A two-dimensional donor with Rashba and Dresselhaus couplings, in a Zeeman field

In effective atomic units, H = ½p² + 1.75σ_xp_y − 1.25σ_yp_x − ½σ_z − 1/r, with Pauli matrices σ. The Rashba and Dresselhaus constants are 1.5 and 0.25, with x along [110]. Enclose E, the lowest level with J_z = L_z + σ_z/2 ≡ 1/2 mod 2, in the 2D continuum.

Bounds, including intermediate ones, are rounded outwards (lower ones down, upper ones up). Gaps and percentages come from the printed numbers.

Without the attraction, H₀ has the lowest band ½p² − √((1.75p_y)² + (1.25p_x)² + 0.5²). At its minimum the spin makes an angle with the field whose cosine is 8/49, and the energy is E₀ = −1.75²/2 − 0.5²/6.125 ≈ −1.57207.

Absorbing the coupling into a matrix gauge field costs at most (1.5625 + 3.0625)/2, so the diamagnetic inequality gives E ≥ −2 − 2.3125 − 0.5 = −4.8125. Giving 0.265p² to the attraction puts its lowest level in this sector, n = 1/2, at −2/0.53. Then the band of H₀ − 0.265p² starts at −1.75²/0.94 − 0.47·0.5²/6.125 ≥ −3.278. Together, E ≥ −7.052. From above, the trial function e^(−λr) with n, m, spin = 1/2, 0, ↑ has ⟨H⟩ = 0.5λ² − 2λ − 0.5, and λ = 2 gives E ≤ −2.5.

To prove E ≥ ε, show that H − ε has no negative eigenvalue. For a share t of the kinetic energy, write H − ε = [t(p² + λ²)/2 − 1/r] + W. The bracket is diagonal in the Sturmians, which are Coulomb functions with the common exponent λ and ⟨1/r⟩ = 1. Its entries are tλn − 1, with n = radial nodes + |m| + ½, so only the first few are negative. If W ≥ 0, then W ≥ WP(PWP)⁻¹PW for any projector P (Aronszajn), and with P on a few Sturmians that leaves a finite matrix. For one function φ, with w = ⟨s, Wφ⟩ on each Sturmian s, the determinant changes sign, so that one negative eigenvalue is lifted, if ⟨φ, Wφ⟩ + Σw²/(tλn − 1) < 0. Sturmians left out of a table have w = 0.

Take t = 0.45, λ = 3 and ε = −4.84. Then the band of H₀ − 0.225p² starts at −1.75²/1.1 − 0.55·0.5²/6.125 ≥ −2.80654. That is at least ε + tλ²/2 = −2.815, so W ≥ 0. For the single Sturmian φ with n, m, spin = 1/2, 0, ↑,
  Wφ = [0.825/r + 0.34 + 1.75σ_xp_y − 1.25σ_yp_x − ½σ_z]φ.
The table has each operator's element between s and φ at λ = 1. By scaling, w is their sum with the weights 0.34/3 ≈ 0.11333, 1.75, −1.25 and −0.5/3 ≈ −0.16667, plus 0.825 for s = φ.
s (n, m, spin) | overlap | σ_xp_y | σ_yp_x | σ_z | w | tλn − 1 | w²/(tλn − 1)
1/2, 0, ↑ | 1/2 | 0 | 0 | 1/2 | 0.7983 | −0.325 | −1.961
3/2, 0, ↑ | −1/2 | 0 | 0 | −1/2 | 0.02667 | 1.025 | 6.9e-4
3/2, 1, ↓ | 0 | √2/4 | −√2/4 | 0 | 1.061 | 1.025 | 1.098
3/2, −1, ↓ | 0 | −√2/4 | −√2/4 | 0 | −0.1768 | 1.025 | 0.03050
The last column and ⟨φ, Wφ⟩ = 0.7983 add up to −0.034 < 0. That lifts the bracket's only negative entry, so E ≥ −4.84.

A mixture φ = Σ c·s does better, at t = 0.37, λ = 3 and ε = −4.23. Then the band of H₀ − 0.185p² starts at −1.75²/1.26 − 0.63·0.5²/6.125 ≥ −2.45627. That covers ε + tλ²/2 = −2.565. With ⟨X⟩ for ⟨s, Xφ⟩ at λ = 3,
  w = ⟨s, Wφ⟩ = 1.89·n·c − 0.27⟨1⟩ + 1.75⟨σ_xp_y⟩ − 1.25⟨σ_yp_x⟩ − 0.5⟨σ_z⟩.
s (n, m, spin) | c | ⟨1⟩ | ⟨σ_xp_y⟩ | ⟨σ_yp_x⟩ | ⟨σ_z⟩ | w | tλn − 1 | w²/(tλn − 1)
1/2, 0, ↑ | 20 | 3.500 | −2.475 | 1.768 | 3.500 | 9.664 | −0.445 | −209.9
3/2, 0, ↑ | −1 | −3.500 | 0 | 0 | −3.500 | −0.1400 | 0.665 | 0.029
3/2, 1, ↓ | −6 | −3.0000 | 7.4246 | −7.4246 | 3.0000 | 4.574 | 0.665 | 31.46
3/2, −1, ↓ | 1 | 0.50000 | −7.4246 | −7.4246 | −0.50000 | −0.7623 | 0.665 | 0.87
5/2, 0, ↑ | −1 | −0.5000 | 2.475 | −1.768 | −0.5000 | 2.201 | 1.775 | 2.729
5/2, 1, ↓ | 0 | 1.732 | −0.6124 | 0.6124 | −1.732 | −1.439 | 1.775 | 1.2
5/2, −1, ↓ | 0 | −0.2887 | 0.6124 | 0.6124 | 0.2887 | 0.2398 | 1.775 | 0.032
5/2, 2, ↑ | 0 | 0 | −5.196 | −5.196 | 0 | −2.598 | 1.775 | 3.803
5/2, −2, ↑ | 0 | 0 | −0.8660 | 0.8660 | 0 | −2.598 | 1.775 | 3.803
7/2, 0, ↑ | 0 | 0.5000 | 0 | 0 | 0.5000 | −0.3850 | 2.885 | 0.051
7/2, 1, ↓ | 0 | 0 | −0.8660 | 0.8660 | 0 | −2.598 | 2.885 | 2.340
7/2, −1, ↓ | 0 | 0 | 0.8660 | 0.8660 | 0 | 0.4330 | 2.885 | 0.065
Here Σ cw = 163.0 and the last column sums to −163.5. Their total is negative, so E ≥ −4.23.

Now P takes all Sturmians with n ≤ N. The upper bound is Rayleigh–Ritz's in the same shells, with its own λ, and both are checked in interval arithmetic.
N | functions | λ | t | lower | upper | gap/binding | seconds, given λ
1/2 | 1 | 3 | 0.45 | −4.84 | −2.5 | 0.90 | 0.009
3/2 | 4 | 2.9 | 0.4 | −4.259 | −4.02 | 0.092 | 0.009
5/2 | 9 | 2.9 | 0.39 | −4.179 | −4.142 | 0.014 | 0.009
9/2 | 25 | 2.9 | 0.388 | −4.16590 | −4.16537 | 2.0e-4 | 0.01
13/2 | 49 | 2.9 | 0.388 | −4.1657273 | −4.1657198 | 2.9e-6 | 0.02
19/2 | 100 | 2.9 | 0.38 | −4.165724888 | −4.165724876 | 4.6e-9 | 0.02
With E₀ = −2465/1568, the binding energy obeys 2.593658549 ≤ E₀ − E ≤ 2.593658562, and relative gaps use its lower end. The earlier lower bounds fall short of the best upper one by 25% (diamagnetic inequality), 111% (shared kinetic energy), 26% (one-function projection) and 2.5% (mixture).

Perturbation theory from −2 adds −0.5 at first order, and −2.3125 (|m| = 1) at second order. Its total, −4.813, is below the best lower bound by 25% of the binding energy.

Keeping only the lowest angular momenta, at N = 9/2 and the same λ, with t searched afresh:
max abs(m) | its weight in ψ at N = 19/2 (uncertified) | lower | upper
0 | 0.7540 | −4.80 | −2.4
1 | 0.2346 | −4.192 | −4.121
2 | 0.0101 | −4.1686 | −4.1584
3 | 0.0013 | −4.16597 | −4.16517

The best Ritz function's moments (uncertified), with the first trial's in brackets, are ⟨1/r⟩ ≈ 4.55 (4.00), ⟨r⟩ ≈ 0.420 (0.500), ⟨σ_xp_y⟩ ≈ −1.37 (0), ⟨σ_yp_x⟩ ≈ 0.690 (0) and ⟨σ_z⟩ ≈ 0.528 (1.00).

Varying a factor on the coupling:
factor | E₀ | binding at least | at most
0.3 | −0.5 | 2.1531 | 2.1532
0.7 | −0.8336 | 2.4926 | 2.4927
1 | −2465/1568 | 2.5936 | 2.5937
1.4 | −3.022 | 2.6841 | 2.6842

The sector's lowest level of H + gσ_z is concave in g, and its slope is the mean ⟨σ_z⟩. So the chords between lower bounds at ±g and E ≤ −4.165724876 enclose that mean.
g | lower at g | lower at −g | mean ≥ | ≤
0.1 | −4.113906333 | −4.219524452 | 0.518 | 0.538
0.01 | −4.160452496 | −4.171017089 | 0.5272 | 0.5293
0.002 | −4.164668822 | −4.166781746 | 0.52802 | 0.52844